A two-dimensional donor in a 135° sector with a harmonic potential: local-energy bounds

In effective atomic units, H = −½∇² − 1/r + 0.125r² acts in the 2D continuum region r < 2, 0 < φ < 3π/4, with ψ = 0 at r = 2 and ψ = 0 on the flat part of the boundary. The wave function is regular at r = 0. Bound E, the lowest level with the angular factor sin(4φ/3), from both sides. Levels are counted within that sector.

Bounds, including intermediate ones, are rounded outwards (lower ones down, upper ones up). Gaps and shortfalls come from the printed numbers.

The term 0.125r² is at least 0. Removing the wall at r = 2 lowers every level, to the Coulomb level n = 4/3 + 1/2 = 11/6, so E ≥ −1²/(2·(11/6)²) ≥ −0.1488. A share 0.26 of the kinetic energy holds −1/r above its level n = 11/6, −(18/121)/0.26. The other 0.74 sees the empty cavity, whose lowest level exceeds 2.284, so E ≥ 0.74·2.284 − (18/121)/0.26 ≥ 1.118. The tangent 1/r ≤ (7/18)/r² + 9/14 turns the empty cavity's Bessel order 4/3 into 1. That function's first positive zero exceeds 3.831, so E ≥ 3.831²/8 − 9/14 ≥ 1.191.

The angular factor is an eigenfunction of the angular Laplacian with eigenvalue −16/9. Put r = 2x and write the radial function as r^(4/3) f(x). On 0 < x < 1,
  Hf = [−3x f″ − 11f′ − (12 − 12x³)f]/(24x).
The boundary condition is f(1) = 0. If f > 0 inside, E lies between the extremes of the local energy e = Hf/f (Barta). For e to stay finite, f needs f′(0) = −(12/11)f(0) (the cusp) and f″(1) = −(11/3)f′(1).

For f = a₀ + a₁x + a₂x² + a₃x³ that means 12a₀ + 11a₁ = 0, a₀ + a₁ + a₂ + a₃ = 0 and 11a₁ + 28a₂ + 51a₃ = 0, so f = 253 − 276x − 81x² + 104x³ = (1 − x)(253 − 23x − 104x²). Then e = (465 + 104x + 253x² − 23x³ − 104x⁴)/(506 − 46x − 208x²), which is least at x = 0 and greatest at x = 1, so 465/506 ≤ E ≤ 695/252.

Degree 4 allows:
  f = (1 − x)(44 − 4x − 37x² + 15x³) = 44 − 48x − 33x² + 52x³ − 15x⁴,
  f′ = −48 − 66x + 156x² − 60x³,
  f″ = −66 + 312x − 180x²,
  24x·Hf = 1500x − 2256x² + 1104x³ − 396x⁴ − 396x⁵ + 624x⁶ − 180x⁷,
  e = (125 − 63x + 29x² − 4x³ − 37x⁴ + 15x⁵)/(88 − 8x − 74x² + 30x³).
Expand both polynomials in x^j(1 − x)^(5 − j):
j | numerator | denominator | ratio
0 | 125 | 88 | 1.420
1 | 562 | 432 | 1.301
2 | 1027 | 774 | 1.327
3 | 955 | 640 | 1.492
4 | 415 | 246 | 1.687
5 | 65 | 36 | 1.806
The denominators are positive, so f has no other zero and e is a weighted mean of the ratios. Rows 1 and 5, rounded outwards, prove 1.300 ≤ E ≤ 1.806.

Degree 6 does better:
  f = (1 − x)(143 − 13x − 127x² + 13x³ + 61x⁴ − 23x⁵) = 143 − 156x − 114x² + 140x³ + 48x⁴ − 84x⁵ + 23x⁶,
  f′ = −156 − 228x + 420x² + 192x³ − 420x⁴ + 138x⁵,
  f″ = −228 + 840x + 576x² − 1680x³ + 690x⁴,
  24x·Hf = 5064x − 5772x² − 3804x³ + 7212x⁴ − 3948x⁵ + 1404x⁶ + 576x⁷ − 1008x⁸ + 276x⁹,
  e = (422 − 59x − 376x² + 225x³ − 104x⁴ + 13x⁵ + 61x⁶ − 23x⁷)/(286 − 26x − 254x² + 26x³ + 122x⁴ − 46x⁵).
Expand both polynomials in x^j(1 − x)^(7 − j):
j | numerator | denominator | ratio
0 | 422 | 286 | 1.4755
1 | 2895 | 1976 | 1.4651
2 | 8132 | 5596 | 1.4532
3 | 12230 | 8376 | 1.4601
4 | 10626 | 7176 | 1.4808
5 | 5268 | 3552 | 1.4831
6 | 1395 | 954 | 1.4623
7 | 159 | 108 | 1.4722
Rows 2 and 5, rounded outwards, prove 1.4531 ≤ E ≤ 1.4832. Subdivision sharpens that to 1.4625 ≤ E ≤ 1.4756, with e least near x = 0.30.

The next level in the sector is Δ ≈ 4.48 higher. Polynomials fitted to flatten e about a numerical solution's energy, checked exactly, give:
degree | lower | upper | gap/Δ | seconds
5 | 1.424 | 1.521 | 0.022 | 0.01
7 | 1.4674 | 1.4703 | 6.5e-4 | 0.01
9 | 1.468808 | 1.468860 | 1.2e-5 | 0.01
11 | 1.46883348 | 1.46883414 | 1.5e-7 | 0.02

At E ≈ 1.4688 the eigenfunction's series begins 1 − 1.09x − 0.791x² + 0.940x³ + 0.358x⁴ − 0.439x⁵, and f/143 begins 1 − 1.09x − 0.797x² + 0.979x³ + 0.336x⁴ − 0.587x⁵. The printed f of degree 6 has ⟨r⟩ ≈ 1.097, against 1.097 for the eigenfunction (both uncertified). Its bounds are 0.0029 Δ apart, while its mean energy is only 6.6e-7 Δ above E (from unrounded values). The comparison bounds fall short of the best upper bound by 0.36 Δ (free atom), 0.078 Δ (shared kinetic energy) and 0.062 Δ (inverse-square tangent).

The sector's lowest level of H + g/r is concave in g, with slope ⟨1/r⟩. Local-energy bounds put it above 1.57122 at g = 0.1, above 1.36573 at g = −0.1 and below 1.46884 at g = 0. The two chords give 1.0238 ≤ ⟨1/r⟩ ≤ 1.0311.